How much frustration a ferromagnet on a bond-depleted body-centred cubic lattice survives, J = (J₁, −1, −1)

Spins 1/2 sit on an infinite body-centred cubic lattice with 2/5 of its bonds removed. Its 3D cell has five sites (A1 to A4, B), and A2(−1,0,0) is A2 shifted by (−1,0,0) cells. Each cell's twelve bonds form three symmetry classes:
class 1, J₁ > 0: A1–A2(−1,0,0), A1–A4, A2–A3(−1,0,0), A3–A4 (making chains)
class 2, J₂ = −1: A1–A2, A1–A4(−1,0,0), A2–A3, A3–A4(1,0,0) (making chains)
class 3, J₃ = −1: A1–B(0,−1,1), A2–B(0,0,1), A3–B, A4–B(0,−1,0) (making four-arm stars)
H = Σ J Sᵢ·Sⱼ counts each bond once, with ħ = 1. Bound J₁*, the largest J₁ at which the fully polarized state is a ground state.

Bounds are rounded outwards (lower ones down, upper ones up). Gaps and percentages come from the printed bounds.

Let p₁, p₂, p₃ average the singlet projector Π = 1/4 − S·S by class. A cell's energy exceeds the polarized state's by −4J₁p₁ + 4p₂ + 4p₃. Three spins obey aΠ₁₂ + bΠ₂₃ ≥ Π₁₃/(1/a + 1/b) for a, b > 0, like conductances in series. The path A1–B(0,−1,1)–A4(0,0,1)–A3(−1,0,1)–B(−1,0,1)–A2(−1,0,0) spans a class-1 bond. Sharing each ferromagnetic coupling among that path's symmetry copies gives 1 to its one class-2 bond and 1/4 to each of its four class-3 bonds. So J₁* ≥ 1/(1 + 4 × 4) = 1/17.

To test a magnon, tilt the spins by small angles proportional to u = 8, 9, 8, −5, 5 on A1, A2, A3, A4, B, changing sign with each step along the first axis. A bond's Π is then proportional to (Δu)², and by class Σ(Δu)² is 2 × 13² + 2 × 17² = 916, 2 × 1² + 2 × 3² = 20 and 2 × 3² + 4² + 10² = 134. So J₁* ≤ (20 + 134)/916 = 77/458 < 0.169.

Each of these optimized states lies below the polarized one for J₁ over its entry, by interval arithmetic.
state | J₁* ≤
one magnon, with Bloch phases (180°, 90°, 90°) per cell | 0.112
20 unentangled spins, repeated by (2,0,0) (1,−1,−1) (0,1,−1), with p₁ = 0.36 | 0.120
one 16-site and one 4-site cluster, repeated by (2,0,0) (1,−1,−1) (0,1,−1), with p₁ = 0.49 | 0.120
one 16-site and one 4-site cluster joined by three 4-site, two 3-site and one 2-site gate, repeated by (2,0,0) (1,−1,−1) (0,1,−1), with p₁ = 0.51 | 0.118
A search for compact bound states of two, three or four magnons found none that beats one magnon.

Spread the coefficients of −4J₁p₁ + 4p₂ + 4p₃ over a cluster to make an operator W, perhaps with added terms whose weights cancel over equivalent places. If W ≥ 0, then summing its symmetry copies shows that no state lies below the polarized one, so J₁* ≥ J₁. Here are four of 34 clusters tried with tuned weights, each the best trade-off of bound and simplicity in its size range:
I, a hexagon: A1, A2, B(0,0,1), A3(0,0,1), A4(0,0,1), B(0,−1,1)
II, a hexagon with three of its 16 neighbours: A1, A2, B(0,0,1), A3(0,0,1), A4(0,0,1), B(0,−1,1), A4(1,0,1), A1(1,0,1), A2(1,0,1)
III, a hexagon with five of its 16 neighbours: A1, A2, B(0,0,1), A3(0,0,1), A4(0,0,1), B(0,−1,1), A4(1,0,1), A1(1,0,1), A2(0,0,1), A1(0,0,1), A2(1,0,1)
IV, a class-3 bond with its seven neighbours and five further sites: A1, B(0,−1,1), A2(−1,0,0), A2(0,−1,0), A2, A4(−1,0,0), A4, A3(−1,0,0), A4(0,0,1), A3(0,−1,1), A1(−1,0,0), A1(1,0,0), A3(0,−1,0), B(0,−1,0)
The table has the best J₁ at which a search by Newton's method certified each, to 0.001, with the number of free weights in brackets.
cluster | sites | equal weights | tuned weights | added pair terms | added four-site terms | gap relative to 0.112 | seconds
I | 6 | 0.058 | 0.058 (3) | 0.058 (4) | none free | 48% | 0.2
II | 9 | 0.043 | 0.058 (8) | 0.062 (14) | 0.062 (20) | 45% | 0.8
III | 11 | 0.038 | 0.058 (12) | 0.062 (26) | 0.062 (92) | 45% | 20
IV | 14 | 0.026 | 0.058 (16) | 0.062 (50) | not run | 45% | 39

At J₁ = 0.058, number the sites of I from 1 to 6 and share out these weights evenly:
Π, class 1, total −0.232: −0.232 over 4–5
Π, class 2, total 4: 4 over 1–2
Π, class 3, total 4: 1 over 1–6; 1 over 2–3; 1 over 3–4; 1 over 5–6
Interval Cholesky factorization proves W ≥ 0.0025 outside the polarized multiplet, where it vanishes, so J₁* ≥ 0.058.

The best lower bound is the table's entry for II with added pair terms, whose certificate isn't printed. So 0.062 ≤ J₁* ≤ 0.112. Cluster II closes 6.0% of the distance from 1/17 to 0.112. No state tried beats the single magnon's 0.112, but the bounds leave room for one.